Classical Heisenberg spins on the fcc lattice, with J₁ and J₄

The infinite fcc lattice consists of the integer points (x, y, z) with x + y + z even, with metric R² = x² + y² + z². Each site has a classical unit vector S in three dimensions, and H = Σ J Sᵢ·Sⱼ, counting each pair once, with couplings labelled by symmetry class.

class | R² | example | pairs per site
1 | 2 | (0,0,0) to (1,1,0) | 6
4 | 8 | (0,0,0) to (2,2,0) | 6

Bound the ground-state energy per site, E₀, for (J₁, J₄) = (−5, 1), (4, 1), (−3, 1) and (4, −1).

Decimal bounds are rounded outwards (lower ones down, upper ones up). Gaps come from the printed bounds.

The Luttinger–Tisza method relaxes |S| = 1 on every site to ⟨|S|²⟩ = 1 on average. The energy is then a quadratic form in Fourier modes, so E₀ ≥ min λ(k), where λ is Λ = ½ Σ J e^(ik·r), summed over the separations r. Here k·r = ux + vy + wz.
Λ = 2J₁(cos u cos v + cos u cos w + cos v cos w) + 2J₄(cos 2u cos 2v + cos 2u cos 2w + cos 2v cos 2w)

Symmetric points of the zone give:
k₁ = (0°, 0°, 0°): 6J₁ + 6J₄
k₂ = (180°, 0°, 0°): 6J₄ − 2J₁
k₃ = (180°, 90°, 0°): −2J₁ − 2J₄
k₄ = (90°, 90°, 90°): 6J₄

For (−5, 1), in terms of each class's mean C = ⟨Sᵢ·Sⱼ⟩, the energy per site is E = −30C₁ + 6C₄ ≥ −36. A squared sum of the spins a, b, c, … of a cluster is never negative, and averaging it over the cluster's symmetry images constrains these means. Brackets give the classes of its pairs. Elaborate squares can do better than simple ones, but are listed only where they match the best bound from λ.
On the straight row a (0,0,0), b (1,1,0), c (2,2,0) [ab, bc in class 1; ac in 4], ⟨|2b − a − c|²⟩ = 6 − 8C₁ + 2C₄, so L₁ = 3 − 4C₁ + C₄ ≥ 0. So E + 24 = 6L₁ + 6(1 − C₁) ≥ 0.
In floating point, λ = −24, 16, 8, 6 at the symmetric points. The least found is −24, at k₁.
Collinear spins at azimuth k·r on the site at r, with k = (0°, 0°, 0°), all at polar angle 90° (as whenever none is given), have C = (1, 1) and E = −24. So E₀ = −24. Relative to the size of the upper bound, the gaps were 50% (bonds) and 0 (squares).

For (4, 1), E = 24C₁ + 6C₄ ≥ −30.
On the regular tetrahedron a (0,0,0), b (1,1,0), c (1,0,1), d (0,1,1) [all pairs in class 1], ⟨|a + b + c + d|²⟩ = 4 + 12C₁, so L₂ = 1 + 3C₁ ≥ 0.
On the regular tetrahedron a (0,0,0), b (2,2,0), c (2,0,2), d (0,2,2) [all pairs in class 4], ⟨|a + b + c + d|²⟩ = 4 + 12C₄, so L₃ = 1 + 3C₄ ≥ 0. So E + 10 = 8L₂ + 2L₃ ≥ 0.
Here λ = 30, −2, −10, 6 at the symmetric points. The least found is −10, at k₃.
Coplanar spins with k = (180°, 90°, 0°) have C = (−1/3, −1/3) and E = −10. So E₀ = −10. The gaps were 200% (bonds) and 0 (squares). The lower bound used only ⟨|S|²⟩ = 1, so it holds for every mode. The uniform mode has eigenvalue 30, so at magnetization M, E ≥ −10 + 40M², and a field h ≥ 80, which adds −hM, saturates the spins.

For (−3, 1), E = −18C₁ + 6C₄ ≥ −24.
On the sites of L₁, L₄ = ⟨|a − b + c|²⟩ = 3 − 4C₁ + 2C₄ ≥ 0. So E + 27/2 = 3L₁ + (3/2)L₄ ≥ 0.
Here λ = −12, 12, 4, 6 at the symmetric points. A numerical search suggests the line k = (q, 0, 0). Along it, with t = cos q, λ = 8t² − 12t − 8, which is least at t = 3/4, where it is −25/2. The least found is −25/2, at k = (41.4°, 0°, 0°). A grid of N steps along each reciprocal period misses at most B(2π/N)²/8, where B sums bounds on Λ's second derivatives in those phases. With B = 63, the grids N = 8, 64, 8192 (refined only where needed, in interval arithmetic) have the least λ = −12.4853, −12.4958, −12.5000, and so prove E₀ ≥ −17.4, −12.572, −12.5001, in 0.4 s.
Coplanar spins with k = (41.4°, 0°, 0°) have C = (0.833407, 0.416889) and E ≤ −12.4999. So −12.5001 ≤ E₀ ≤ −12.4999. The gaps were 92% (bonds), 8.0% (squares) and 0.0016% (Luttinger–Tisza, all from the grid and rounding).

For (4, −1), E = 24C₁ − 6C₄ ≥ −30. Better, E + 14 = 8L₂ + 6(1 − C₄) ≥ 0.
Here λ = 18, −14, −6, −6 at the symmetric points. The least found is −14, at k₂.
Collinear spins with k = (180°, 0°, 0°) have C = (−1/3, 1) and E = −14. So E₀ = −14. The gaps were 114% (bonds) and 0 (squares).